Laser alignment of 3-fluorothietane at 200 GW/cm²

Treat 3-fluorothietane (SMILES FC1CSC1), in one puckered conformation, as a rigid rotor with polarizabilities 9.4, 8.51 and 7.26 Å³ along its principal axes of inertia a, b and c (B3LYP/def2-SVPD), in a linearly polarized, nonresonant laser. With no angular momentum about the polarization, a state is a function of the polarization's direction n = (x, y, z) in that frame. In GHz, with L = −i n×∇ on the unit sphere, rounded rotational constants, a coupling of 0.3163 per Å³·GW/cm² and an isotropic shift dropped,

H = 9.77 L_x² + 2.87 L_y² + 2.38 L_z² − 135x² − 79y².

Ignoring nuclear spin, bound the ground level E, the distance δ to the lowest level that is odd under n → −n, and the alignment ⟨x²⟩. All claims are about this model, not about experiment.

Bounds, including derived ones, are rounded outwards (lower ones down, upper ones up). Percentages come from the printed numbers.

Write X = x², Y = y² and Z = z², so that X + Y + Z = 1. Since ‖(iL_x − w·yz)ψ‖² ≥ 0, L_x² ≥ w(Z − Y) − w²YZ for any real w, and cyclically for the other axes. The choices w = (−1.4, 6.04, −4.6) give

9.77 L_x² ≥ −13.678(Z − Y) − 19.1492YZ,
2.87 L_y² ≥ 17.3348(X − Z) − 104.702192ZX,
2.38 L_z² ≥ −10.948(Y − X) − 50.3608XY,

so H ≥ U ≈ −106.717X − 76.27Y − 31.013Z − 19.149YZ − 104.702ZX − 50.361XY. A quadratic on a triangle is lowest at a corner, or at a stationary point of an edge or of the inside. The corners give −106.717, −76.270 and −31.013, and the stationary points −108.725 at (0.862, 0, 0.138), −108.686 at (0.802, 0.198, 0) and −108.773 at (0.831, 0.087, 0.082). Hence E ≥ −108.78, where the potential alone gives −135.

The table shows what each square is worth, with the other w's optimized again. If the w's add to zero, U is the local energy of the exponential of a quadratic form, as in Barta's method. Slack is the distance to the best upper bound below, −106.42319860, relative to the zero-point energy 28.6.

choice | bound | slack
all three free | −108.78 | 8.2%
sum zero: (−1.42, 6, −4.58) | −108.78 | 8.2%
without 9.77 L_x² | −109.23 | 9.8%
without 2.87 L_y² | −120.7 | 50%
without 2.38 L_z² | −114.96 | 30%

Here the third free parameter gains almost nothing over Barta's form.

From above, |x|⁵ has ⟨x²⟩ = 11/13 and energy 5.25·25/9 − 135·11/13 − 79/13, so E ≤ −105.72, too high by 2.5% of the zero-point energy. To converge, keep the spherical harmonics of one parity up to degree J (Ritz's upper bound), and among the rest replace the potential by −135. That lowers H and leaves only degree J + 2 coupled, while higher degrees lie above 2.38(J + 4)(J + 5) − 135.

J (even, odd) | E | odd level | δ | time
0, 1 | [−135, −71] | [−125, −91] | [−54, 44] | 9 ms
2, 3 | [−114, −101] | [−108.0, −104.8] | [−7, 10] | 10 ms
4, 5 | [−106.66, −106.07] | [−106.428, −106.334] | [−0.36, 0.33] | 10 ms
6, 7 | [−106.427, −106.414] | [−106.3993, −106.3979] | [0.014, 0.030] | 20 ms
8, 9 | [−106.42323, −106.42309] | [−106.3990017, −106.3989917] | [0.02408, 0.02424] | 30 ms
10, 11 | [−106.42319870, −106.42319801] | [−106.39900023, −106.39900017] | [0.0241977, 0.0241986] | 40 ms
12, 13 | [−106.42319861, −106.42319860] | [−106.39900022, −106.39900021] | [0.0241983, 0.0241984] | 60 ms

This passes the three squares at J = 4. Without the laser δ would be 5.25, so it is now 0.0046 of that. E is concave in the coefficient 135 of −x², with slope −⟨x²⟩. It is at least −105.5976 at 134 and −107.25 at 136, and at most −106.4231 midway. So (−105.5976 + 106.4231)/1 ≤ ⟨x²⟩ ≤ (−106.4231 + 107.25)/1, and the a axis of 3-fluorothietane has 0.8255 ≤ ⟨x²⟩ ≤ 0.8269. The last Ritz state has means (0.826, 0.097, 0.076) for (X, Y, Z), uncertified.

Gaps and ratios use the printed bounds unless stated. Intermediate decimals and uncertified values are each rounded from full precision.